A lower bound worked in full for HBeBr, (4e, 4o)

The model geometry is linear, with these bond lengths in Å: Be–Br 1.97; Be–H 1.33. H is the Coulomb Hamiltonian of 4 electrons in the 4 natural orbitals of a ¹A₁ CASSCF/cc-pVDZ solution, with 18 inner orbitals (11 a₁, 1 a₂, 3 b₁, 3 b₂) kept full.

Orbitals (C2v labels; outer means beyond the valence shells):
1 (b₁), 2 (b₂): Br 4pπ
3 (b₁), 4 (b₂): partly outer π

With E_pq = Σ_σ a†_pσ a_qσ, and leaving out the constant energy of the nuclei and inner orbitals, H = Σ h_pq E_pq + ½ Σ (pq|rs)(E_pq E_rs − δ_qr E_ps). The integrals below, rounded to whole millihartrees (mEh), define this finite model, whose lower bounds say nothing about the continuum. Those not related to them by permutation symmetry are zero.
h₁₁ = −1635, h₂₂ = −1635, h₃₃ = −972, h₄₄ = −972, h₁₃ = −135, h₂₄ = 135
(11|11) = 441, (22|22) = 441, (33|33) = 394, (44|44) = 394, (11|22) = 393, (11|33) = 392, (11|44) = 359, (22|33) = 359, (22|44) = 392, (33|44) = 358
(12|12) = 24, (13|13) = 73, (14|14) = 9, (23|23) = 9, (24|24) = 73, (34|34) = 18
(11|13) = 51, (11|24) = −43, (12|14) = −4, (12|23) = 4, (12|34) = −16, (13|22) = 43, (13|24) = −54, (13|33) = 37, (13|44) = 32, (14|23) = −9, (14|34) = 3, (22|24) = −51, (23|34) = −3, (24|33) = −32, (24|44) = −37

Enclose its lowest singlet energy E by a trial state and a certificate short enough to check.

Energy bounds are rounded outwards (lower ones down, upper ones up), and floors on eigenvalues and the certificate's constant are rounded down. Gaps come from the printed energies.

The determinant Φ with occupations |2200⟩ has E₀ = 2h₁₁ + 2h₂₂ + (11|11) + (22|22) + 4(11|22) − 2(12|12) = −4134. These orthogonal functions have its spin:
E₃₁E₄₂Φ, with squared norm 4 and coupling to Φ 4(13|24) − 2(14|23) = −198
E₃₁²Φ/2, with coupling to Φ (13|13) = 73, lies −2h₁₁ + 2h₃₃ − (11|11) + (33|33) − 4(11|22) + 4(22|33) + 2(12|12) − 2(23|23) = 1173 above it
E₄₂²Φ/2, with coupling to Φ (24|24) = 73
On Φ and these, H − E₀ has the lower triangle [0; −198, 5156; 73, −184, 1173; 73, −184, 0, 1173]. The coefficients 1, 0.03, −0.06, −0.06 give E ≤ −4134 − 14.9892/1.0108 ≤ −4148.82. Full CI, which is numerically exact, gives E ≤ −4149.444, so the correlation energy E₀ − E is 15.444 mEh.

On 4 electrons, H is a sum over pairs of K = (h + h′)/3 + v, where h and h′ act on the pair's two electrons and v is their repulsion. A singlet has on average 3 singlet and 3 triplet pairs. Each costs at least K's lowest eigenvalue for its spin (the D condition). The normalized pair 11 has 2×(−1635)/3 + 441 = −649.0, and 12 has (−1635 − 1635)/3 + 393 ± 24. Here are K's blocks, as rounded lower triangles, each with a floor on its eigenvalues that was proved by exact elimination.
Singlet 11, 13, 22, 24, 33, 44: [−649.0; 8.5, −404.0; 24.0, 5.7, −649.0; −5.7, −25.0, −8.5, −404.0; 73.0, −11.3, 9.0, −4.2, −254.0; 9.0, 4.2, 73.0, 11.3, 18.0, −254.0] ≥ −683.1
Singlet 12, 14, 23, 34: [−673.0; −2.0, −501.0; 2.0, −70.0, −501.0; −63.0, −10.0, 10.0, −272.0] ≥ −682.8
Triplet 12, 14, 23, 34: [−721.0; 6.0, −519.0; 6.0, 38.0, −519.0; −45.0, −16.0, −16.0, −308.0] ≥ −726.0
Triplet 13, 24: [−550.0; −7.0, −550.0] ≥ −557.0
So E ≥ −3×683.1 − 3×726.0 = −4227.3, a gap of 504% of the correlation energy.

Holes give the Q condition. The full shell has the Fock elements F₁₁ = −1635 + 441 + 2×393 − 24 + 2×392 − 73 + 2×359 − 9 = 988, F₂₂ = −1635 + 441 + 2×393 − 24 + 2×359 − 9 + 2×392 − 73 = 988, F₃₃ = −972 + 394 + 2×392 − 73 + 2×359 − 9 + 2×358 − 18 = 1540, F₄₄ = −972 + 394 + 2×359 − 9 + 2×392 − 73 + 2×358 − 18 = 1540, F₁₃ = 96 and F₂₄ = −96, and the energy tr(h + F) = −158. Its 4 holes have −F for h and the same repulsion, and form 3 singlet and 3 triplet pairs.
Singlet 11, 13, 22, 24, 33, 44: [−217.7; 26.9, −377.7; 24.0, 5.7, −217.7; −5.7, −25.0, −26.9, −377.7; 73.0, 7.1, 9.0, −4.2, −632.7; 9.0, 4.2, 73.0, −7.1, 18.0, −632.7] ≥ −660.5
Singlet 12, 14, 23, 34: [−241.7; −15.0, −474.7; 15.0, −70.0, −474.7; −63.0, 3.0, −3.0, −650.7] ≥ −660.2
Triplet 12, 14, 23, 34: [−289.7; −7.0, −492.7; −7.0, 38.0, −492.7; −45.0, −3.0, −3.0, −686.7] ≥ −691.9
Triplet 13, 24: [−523.7; −7.0, −523.7] ≥ −530.7
So E ≥ −158 − 3×660.5 − 3×691.9 = −4215.2, a gap of 426%.

Subtracting squares first does better. Let γ_pq = ⟨E_pq⟩ and Γ_pq,rs = Σ_στ ⟨a†_pσ a†_qτ a_sτ a_rσ⟩ = Γ_qp,sr = Γ_rs,pq in a real state, so that ⟨H⟩ = Σ h_pq γ_pq + ½ Σ (pr|qs) Γ_pq,rs. ‖B‖² is ⟨B†B⟩ summed over any spin components, P†_pq = a†_p↑a†_q↓ + a†_q↑a†_p↓ (one term if p = q), and σ_pq = a†_p σ a_q with Pauli's matrices.
s₁ = ‖P†₂₂ + 0.5P†₁₁ + 0.07P†₄₄ + 0.05P†₃₃‖² = 1.2574 − 0.25γ₁₁ − γ₂₂ − 0.0025γ₃₃ − 0.0049γ₄₄ + 0.125Γ₁₁,₁₁ + 0.5Γ₂₂,₂₂ + 0.00125Γ₃₃,₃₃ + 0.00245Γ₄₄,₄₄ + 0.5Γ₁₁,₂₂ + 0.025Γ₁₁,₃₃ + 0.035Γ₁₁,₄₄ + 0.05Γ₂₂,₃₃ + 0.07Γ₂₂,₄₄ + 0.0035Γ₃₃,₄₄
s₂ = ‖E₂₄ − 0.99E₁₃ + 0.13E₄₂ − 0.13E₃₁‖² = 0.0169γ₁₁ + 0.0169γ₂₂ + 0.9801γ₃₃ + γ₄₄ + 0.997Γ₁₃,₃₁ + 1.0169Γ₂₄,₄₂ + 0.2574Γ₁₁,₃₃ − 0.5174Γ₁₂,₃₄ − 2.0138Γ₁₄,₃₂ + 0.26Γ₂₂,₄₄
s₃ = ‖σ₄₄ + 0.95σ₂₂ + 0.25σ₂₄‖² = 2.7075γ₂₂ + 3.1875γ₄₄ + 1.425γ₂₄ − 2.7075Γ₂₂,₂₂ − 2.025Γ₂₄,₂₄ − 3.8625Γ₂₄,₄₂ − 3Γ₄₄,₄₄ − 1.425Γ₂₂,₂₄ − 1.5Γ₂₄,₄₄
s₄ = ‖E₂₃ + 0.08E₂₁‖² = 0.0064γ₁₁ + γ₃₃ + 0.16γ₁₃ + 0.0064Γ₁₂,₂₁ + Γ₂₃,₃₂ + 0.16Γ₁₂,₂₃
s₅ = ‖P†₁₁ − 0.37P†₂₂ + 0.08P†₁₃ + 0.05P†₃₃‖² = 1.1522 − 1.0064γ₁₁ − 0.1369γ₂₂ − 0.0089γ₃₃ − 0.168γ₁₃ + 0.5Γ₁₁,₁₁ + 0.0064Γ₁₃,₁₃ + 0.0064Γ₁₃,₃₁ + 0.06845Γ₂₂,₂₂ + 0.00125Γ₃₃,₃₃ + 0.16Γ₁₁,₁₃ − 0.37Γ₁₁,₂₂ + 0.05Γ₁₁,₃₃ − 0.0592Γ₁₃,₂₂ + 0.008Γ₁₃,₃₃ − 0.0185Γ₂₂,₃₃
s₆ = ‖E₁₂ − E₃₄ − 0.29E₁₄ + 0.21E₂₃‖² = γ₂₂ + 0.0441γ₃₃ + 1.0841γ₄₄ − 0.58γ₂₄ + Γ₁₂,₂₁ + 0.0841Γ₁₄,₄₁ + 0.0441Γ₂₃,₃₂ + Γ₃₄,₄₃ − 0.58Γ₁₂,₄₁ + 0.42Γ₁₃,₂₂ − 0.1218Γ₁₃,₄₂ − 2Γ₁₄,₂₃ + 0.58Γ₁₄,₄₃ − 0.42Γ₂₄,₃₃
s₇ = ‖σ₁₃ − 0.94σ₂₄ + 0.07σ₄₂ − 0.07σ₃₁‖² = 0.0147γ₁₁ + 0.0147γ₂₂ + 3γ₃₃ + 2.6508γ₄₄ − 2.0098Γ₁₃,₁₃ − 1.0049Γ₁₃,₃₁ − 1.777Γ₂₄,₂₄ − 0.8885Γ₂₄,₄₂ + 0.42Γ₁₁,₃₃ − 0.2716Γ₁₂,₃₄ − 0.5432Γ₁₂,₄₃ + 3.7796Γ₁₄,₂₃ + 1.8898Γ₁₄,₃₂ + 0.3948Γ₂₂,₄₄
s₈ = ‖E₁₃ + 0.99E₂₄ − 0.01E₃₁ − 0.01E₄₂‖² = 0.0001γ₁₁ + 0.0001γ₂₂ + γ₃₃ + 0.9801γ₄₄ + 1.0001Γ₁₃,₃₁ + 0.9802Γ₂₄,₄₂ − 0.02Γ₁₁,₃₃ − 0.0398Γ₁₂,₃₄ + 1.9802Γ₁₄,₃₂ − 0.0198Γ₂₂,₄₄
s₉ = ‖E₁₄ − 0.46E₂₃ + 0.31E₁₂ − 0.08E₃₄‖² = 0.0961γ₂₂ + 0.2116γ₃₃ + 1.0064γ₄₄ + 0.62γ₂₄ + 0.0961Γ₁₂,₂₁ + Γ₁₄,₄₁ + 0.2116Γ₂₃,₃₂ + 0.0064Γ₃₄,₄₃ + 0.62Γ₁₂,₄₁ − 0.2852Γ₁₃,₂₂ − 0.92Γ₁₃,₄₂ − 0.0496Γ₁₄,₂₃ − 0.16Γ₁₄,₄₃ + 0.0736Γ₂₄,₃₃
s₁₀ = ‖E₂₁ − 0.99E₄₃ − 0.7E₁₄‖² = γ₁₁ + 0.9801γ₃₃ + 0.49γ₄₄ + Γ₁₂,₂₁ + 0.49Γ₁₄,₄₁ + 0.9801Γ₃₄,₄₃ − 1.4Γ₁₁,₂₄ + 1.386Γ₁₃,₄₄ − 1.98Γ₁₄,₂₃

In ⟨H⟩ − 120s₁ − 175.5s₂ − 11.6s₃ − 49.9s₄ − 99s₅ − 64s₆ − 30s₇ − 95s₈ − 44s₉ − 7.7s₁₀, these coefficients change:
constant: −1.2574×120 − 1.1522×99 ≥ −264.96
γ₁₁: −1635 + 0.25×120 − 0.0169×175.5 − 0.0064×49.9 + 1.0064×99 − 0.0147×30 − 0.0001×95 − 7.7 ≈ −1516.8
γ₂₂: −1635 + 120 − 0.0169×175.5 − 2.7075×11.6 + 0.1369×99 − 64 − 0.0147×30 − 0.0001×95 − 0.0961×44 ≈ −1604.5
γ₃₃: −972 + 0.0025×120 − 0.9801×175.5 − 49.9 + 0.0089×99 − 0.0441×64 − 3×30 − 95 − 0.2116×44 − 0.9801×7.7 ≈ −1397.41
γ₄₄: −972 + 0.0049×120 − 175.5 − 3.1875×11.6 − 1.0841×64 − 2.6508×30 − 0.9801×95 − 1.0064×44 − 0.49×7.7 ≈ −1473.96
γ₁₃: −270 − 0.16×49.9 + 0.168×99 ≈ −261.35
γ₂₄: 270 − 1.425×11.6 + 0.58×64 − 0.62×44 = 263.31
Γ₁₁,₁₁: 220.5 − 0.125×120 − 0.5×99 = 156
Γ₁₂,₂₁: 24 − 0.0064×49.9 − 64 − 0.0961×44 − 7.7 ≈ −52.25
Γ₁₃,₁₃: 392 − 0.0064×99 + 2.0098×30 ≈ 451.66
Γ₁₃,₃₁: 73 − 0.997×175.5 − 0.0064×99 + 1.0049×30 − 1.0001×95 ≈ −167.47
Γ₁₄,₄₁: 9 − 0.0841×64 − 44 − 0.49×7.7 ≈ −44.16
Γ₂₂,₂₂: 220.5 − 0.5×120 + 2.7075×11.6 − 0.06845×99 ≈ 185.13
Γ₂₃,₃₂: 9 − 49.9 − 0.0441×64 − 0.2116×44 ≈ −53.03
Γ₂₄,₂₄: 392 + 2.025×11.6 + 1.777×30 = 468.8
Γ₂₄,₄₂: 73 − 1.0169×175.5 + 3.8625×11.6 + 0.8885×30 − 0.9802×95 ≈ −127.12
Γ₃₃,₃₃: 197 − 0.00125×120 − 0.00125×99 ≈ 196.73
Γ₃₄,₄₃: 18 − 64 − 0.0064×44 − 0.9801×7.7 ≈ −53.83
Γ₄₄,₄₄: 197 − 0.00245×120 + 3×11.6 ≈ 231.51
Γ₁₁,₁₃: 102 − 0.16×99 = 86.16
Γ₁₁,₂₂: 24 − 0.5×120 + 0.37×99 = 0.63
Γ₁₁,₂₄: −8 + 1.4×7.7 = 2.78
Γ₁₁,₃₃: 73 − 0.025×120 − 0.2574×175.5 − 0.05×99 − 0.42×30 + 0.02×95 ≈ 9.18
Γ₁₁,₄₄: 9 − 0.035×120 = 4.8
Γ₁₂,₂₃: 8 − 0.16×49.9 ≈ 0.02
Γ₁₂,₃₄: −108 + 0.5174×175.5 + 0.2716×30 + 0.0398×95 ≈ −5.27
Γ₁₂,₄₁: −8 + 0.58×64 − 0.62×44 = 1.84
Γ₁₂,₄₃: −18 + 0.5432×30 ≈ −1.7
Γ₁₃,₂₂: 8 + 0.0592×99 − 0.42×64 + 0.2852×44 ≈ −0.47
Γ₁₃,₃₃: 74 − 0.008×99 ≈ 73.21
Γ₁₃,₄₂: −18 + 0.1218×64 + 0.92×44 ≈ 30.28
Γ₁₃,₄₄: 6 − 1.386×7.7 ≈ −4.67
Γ₁₄,₂₃: −32 + 2×64 − 3.7796×30 + 0.0496×44 + 1.98×7.7 ≈ 0.04
Γ₁₄,₃₂: −108 + 2.0138×175.5 − 1.8898×30 − 1.9802×95 ≈ 0.61
Γ₁₄,₄₃: 6 − 0.58×64 + 0.16×44 = −24.08
Γ₂₂,₂₄: −102 + 1.425×11.6 = −85.47
Γ₂₂,₃₃: 9 − 0.05×120 + 0.0185×99 ≈ 4.83
Γ₂₂,₄₄: 73 − 0.07×120 − 0.26×175.5 − 0.3948×30 + 0.0198×95 ≈ 9.01
Γ₂₄,₃₃: −6 + 0.42×64 − 0.0736×44 ≈ 17.64
Γ₂₄,₄₄: −74 + 1.5×11.6 = −56.6
Γ₃₃,₄₄: 18 − 0.0035×120 = 17.58
Sharing each, unrounded, among its equal moments gives new integrals, and a new K.
Singlet 11, 13, 22, 24, 33, 44: [−699.20; −0.68, −687.21; 0.63, −0.33, −699.40; 1.97, −0.86, 1.63, −684.48; 9.18, −9.84, 4.83, 12.47, −538.15; 4.80, −3.30, 9.01, 22.04, 17.58, −519.63] ≥ −700.08
Singlet 12, 14, 23, 34: [−699.68; 1.81, −682.08; −0.55, 0.32, −694.67; −3.49, −23.60, 8.89, −652.95] ≥ −700.07
Triplet 12, 14, 23, 34: [−595.19; −0.04, −593.76; 0.57, −0.28, −588.60; −1.78, 0.48, −14.89, −545.29] ≥ −595.26
Triplet 13, 24: [−352.27; −31.14, −430.23] ≥ −441.15
So E ≥ −264.96 − 3×700.08 − 3×595.26 = −4150.98, a gap of 9.9%, and with the short trial state −4150.98 ≤ E ≤ −4148.82.

What each square buys, with the weights optimized afresh each time:
square | E ≥ with those up to it | E ≥ with all but it
s₁ | −4202.8 | −4201.5
s₂ | −4179.1 | −4184.6
s₃ | −4162.4 | −4158.4
s₄ | −4160.4 | −4153.5
s₅ | −4159.1 | −4160.0
s₆ | −4155.0 | −4158.3
s₇ | −4153.7 | −4154.2
s₈ | −4152.9 | −4153.1
s₉ | −4151.8 | −4152.6
s₁₀ | −4150.4 | −4151.8

A semidefinite program over all squares of aa, a†a† and a†a (DQG) certifies −4149.567 (a gap of 0.80%, in 0.04 s). Adding T1 and T2′, the sums of two squares of cubic operators whose three-electron terms cancel, gives −4149.462 (a gap of 0.12%, in 0.1 s).